Slowest relaxation of partner exchange among dimers of three kinds of atom

N particles react by
A + C ⇌ 2B, k = 2 forward, 2 back
A + E ⇌ B + D, k = 3 forward, 3 back
A + F ⇌ 2D, k = 4 forward, 2 back
B + E ⇌ C + D, k = 3 forward, 3 back
B + F ⇌ D + E, k = 2 forward, 1 back
C + F ⇌ 2E, k = 2 forward, 1 back
at rates k·nn′/N, or k·n(n − 1)/N for like reactants. Bound the master equation's least nonzero decay rate Δ, over all compositions, as N → ∞.

All bounds are rounded outwards (lower ones down, upper ones up). The percentage width comes from the printed bounds.

Write dp/dt = −Hp/N. Detailed balance holds at A:B:C:D:E:F = 1:1:1:2:2:2, so H is similar to a sum of positive terms hᵢⱼ, one for each pair of particles. It conserves n(B) + 2n(C) + n(E) and n(B) + 2n(C) − n(D) − 2n(F). Two particles: H = [[2,−4], [−2,4]] on AC,BB; H = [[3,−3], [−3,3]] on AE,BD; H = [[4,−4], [−4,4]] on AF,DD; H = [[3,−3], [−3,3]] on BE,CD; H = [[2,−1], [−2,1]] on BF,DE; H = [[2,−2], [−2,2]] on CF,EE; and H = 0 on any other pair. So a pair term has norm 8.

Upper bounds. The fractions obey a′ = −2ac − 3ae − 4af + 2b² + 3bd + 2d², b′ = 4ac + 3ae − 4b² − 3bd − 3be − 2bf + 3cd + de, c′ = −2ac + 2b² + 3be − 3cd − 2cf + e², d′ = 3ae + 8af − 3bd + 3be + 2bf − 3cd − 4d² − de, e′ = −3ae + 3bd − 3be + 2bf + 3cd + 4cf − de − 2e², f′ = −4af − 2bf − 2cf + 2d² + de + e². Near an equilibrium, linear observables are eigenfunctions up to an error of order 1/√N, so each nonzero eigenvalue x of the linearized dynamics is at least Δ. Among the species present, its matrix is minus the Jacobian. For absent species it is instead minus the rate matrix of one such particle in that background, which counts as lost when a reaction leaves two of them. A search for equilibria with low x gave these examples. By composition A:B:C:D:E:F,
1:0:0:0:0:0 has [[0,0,0,0,0,0], [0,0,0,0,0,0], [0,0,2,0,0,0], [0,0,0,0,0,0], [0,0,0,0,3,0], [0,0,0,0,0,4]], x³(x − 2)(x − 3)(x − 4) = 0, so Δ ≤ 2.
0:0:1:0:0:0 has [[2,0,0,0,0,0], [0,0,0,0,0,0], [0,0,0,0,0,0], [0,0,0,3,0,0], [0,0,0,0,0,0], [0,0,0,0,0,2]], x³(x − 2)²(x − 3) = 0, so Δ ≤ 2.
0:0:0:0:0:1 has [[4,0,0,0,0,0], [0,2,0,0,0,0], [0,0,2,0,0,0], [0,0,0,0,0,0], [0,0,0,0,0,0], [0,0,0,0,0,0]], x³(x − 2)²(x − 4) = 0, so Δ ≤ 2.
1:6:36:0:0:0 has [[72,−24,2,0,0,0], [−144,48,−4,0,0,0], [72,−24,2,0,0,0], [0,0,0,126,−21,0], [0,0,0,−126,21,0], [0,0,0,0,0,88]]/43, x³(43x − 88)(43x − 122)(43x − 147) = 0, so Δ ≤ 88/43.
1:0:0:12:0:72 has [[288,0,0,−48,0,4], [0,180,0,0,−15,0], [0,0,182,0,0,0], [−576,0,0,96,0,−8], [0,−180,0,0,15,0], [288,0,0,−48,0,4]]/85, x³(85x − 182)(17x − 39)(85x − 388) = 0, so Δ ≤ 182/85.
18:216:2592:6:72:1 has [[5404,−882,36,−672,54,72], [−10584,1964,−90,−7200,588,432], [5184,−1080,56,7776,−792,5184], [−224,−200,18,8544,−696,−576], [216,196,−22,−8352,996,−10800], [4,2,2,−96,−150,5688]]/2905, so Δ ≤ 2.058.

Lower bounds. H² sums products of pair terms that coincide (≥ 0), share one particle (T) or are disjoint (R ≥ 0). If T + tR ≥ κH for n particles and some fixed t, averaging over the n-subsets of N particles gives T + tR(n − 3)/(N − 3) ≥ κH(N − 2)/(n − 2). For large N the left side is at most H², so Δ ≥ κ/(n − 2). For n = 3, κ is the least generalized eigenvalue away from the zero mode. On the classes of connected states on which H acts, leaving out repeated spectra:
AAC,ABB: H = [[4,−4], [−4,4]], T = [[8,−8], [−8,8]], κ = 2
AAE,ABD: H = [[6,−3], [−6,3]], T = [[18,−9], [−18,9]], κ = 3
AAF,ADD: H = [[8,−4], [−8,4]], T = [[32,−16], [−32,16]], κ = 4
ABC,BBB: H = [[2,−12], [−2,12]], T = [[16,−96], [−16,96]], κ = 8
ABE,ACD,BBD: H = [[6,−3,−6], [−3,5,−4], [−3,−2,10]], T = [[27,−3,−48], [−3,12,−18], [−24,−9,66]], κ² − 9κ + 15 = 0, κ = (9 − √21)/2
ABF,ADE,BDD: H = [[6,−1,−4], [−2,4,−6], [−4,−3,10]], T = [[16,5,−26], [10,15,−40], [−26,−20,66]], 11κ² − 87κ + 95 = 0, κ = (87 − √3389)/22
ACF,AEE,BBF,BDE,CDD: H = [[8,−2,−4,0,−4], [−2,8,0,−3,0], [−2,0,8,−1,0], [0,−6,−4,7,−6], [−4,0,0,−3,10]], T = [[40,−24,−40,22,−40], [−24,42,20,−27,26], [−20,10,40,−12,14], [44,−54,−48,50,−66], [−40,26,28,−33,66]], 98κ⁴ − 1801κ³ + 10083κ² − 21752κ + 15216 = 0, κ = 1.387
AEF,BDF,DDE: H = [[7,−3,−4], [−3,5,−2], [−4,−2,6]], T = [[24,−10,−14], [−10,14,−4], [−14,−4,18]], 13κ² − 79κ + 118 = 0, κ = (79 − √105)/26
BCF,BEE,CDE: H = [[4,−2,−1], [−2,8,−3], [−2,−6,4]], T = [[8,−10,1], [−10,42,−16], [2,−32,15]], 7κ² − 48κ + 59 = 0, κ = (24 − √163)/7
BEF,CDF,DEE: H = [[5,−3,−2], [−3,5,−2], [−2,−2,4]], T = [[14,−8,−6], [−8,12,−4], [−6,−4,10]], 8κ² − 41κ + 52 = 0, κ = (41 − √17)/16
So Δ ≥ 1.30.
For n = 4, t = 1, κ is the least generalized eigenvalue away from the zero mode. On the worst classes of connected states on which H acts, leaving out repeated spectra:
AACF,AAEE,ABBF,ABDE,ACDD,BBDD: H = [[14,−2,−4,0,−4,0], [−2,14,0,−3,0,0], [−4,0,12,−1,0,−4], [0,−12,−4,10,−6,−12], [−8,0,0,−3,12,−4], [0,0,−4,−3,−2,20]], T + R = [[152,−48,−80,22,−72,32], [−48,156,20,−54,26,36], [−80,20,112,−7,30,−84], [88,−216,−28,137,−72,−248], [−144,52,60,−36,122,−68], [32,36,−84,−62,−34,332]], κ = 3.742
ABCF,ABEE,ACDE,BBBF,BBDE,BCDD: H = [[10,−2,−1,−12,0,−4], [−2,14,−3,0,−6,0], [−2,−6,9,0,−4,−6], [−2,0,0,18,−1,0], [0,−6,−2,−6,17,−6], [−4,0,−3,0,−6,16]], T + R = [[88,−34,2,−264,52,−66], [−34,174,−37,60,−138,62], [4,−74,76,48,−8,−82], [−44,10,4,264,−32,14], [52,−138,−4,−192,276,−150], [−66,62,−41,84,−150,222]], κ = 3.870
ACCF,ACEE,BBCF,BBEE,BCDE,CCDD: H = [[12,−2,−4,0,0,−4], [−4,10,0,−4,−3,0], [−4,0,10,−2,−1,0], [0,−2,−2,18,−3,0], [0,−6,−4,−12,10,−12], [−4,0,0,0,−3,16]], T + R = [[112,−36,−64,16,22,−80], [−72,78,36,−52,−30,52], [−64,18,80,−36,−11,28], [16,−26,−36,268,−58,36], [88,−60,−44,−232,137,−240], [−80,26,28,36,−60,204]], κ = 3.761
BCCF,BCEE,CCDE: H = [[6,−2,−1], [−4,8,−6], [−2,−6,7]], T + R = [[24,−14,2], [−28,64,−50], [4,−50,48]], 5κ² − 58κ + 143 = 0, κ = (29 − 3√14)/5
So Δ ≥ 1.77.

Lower bounds on Δ as n grows. Knabe's version uses only the n-particle gap ε and the pair term's norm, and the other columns are κ/(n − 2):
n | largest matrix | gap ε of H ≥ | Knabe (ε − 8)/(n − 2) | t = 0 | t = 1 | t = 100 | seconds
3 | 5 | 5 | none | 1.30 | 1.30 | 1.30 | 0.1
4 | 6 | 7 | none | 1.63 | 1.77 | 1.77 | 0.2
5 | 9 | 9 | 1/3 | 1.78 | 1.85 | 1.85 | 0.4
7 | 18 | 13 | 1 | 1.908 | 1.928 | 1.928 | 0.8
10 | 40 | 19 | 11/8 | 1.953 | 1.966 | 1.966 | 2

So 1.966 ≤ Δ ≤ 2, a width of 1.7% of the upper bound. A worst state (uncertified) at n = 10, t = 100 has mean composition ≈0:9:80:1:1:9%, against 0:0:100:0:0:0% for the nearest tied best equilibrium above.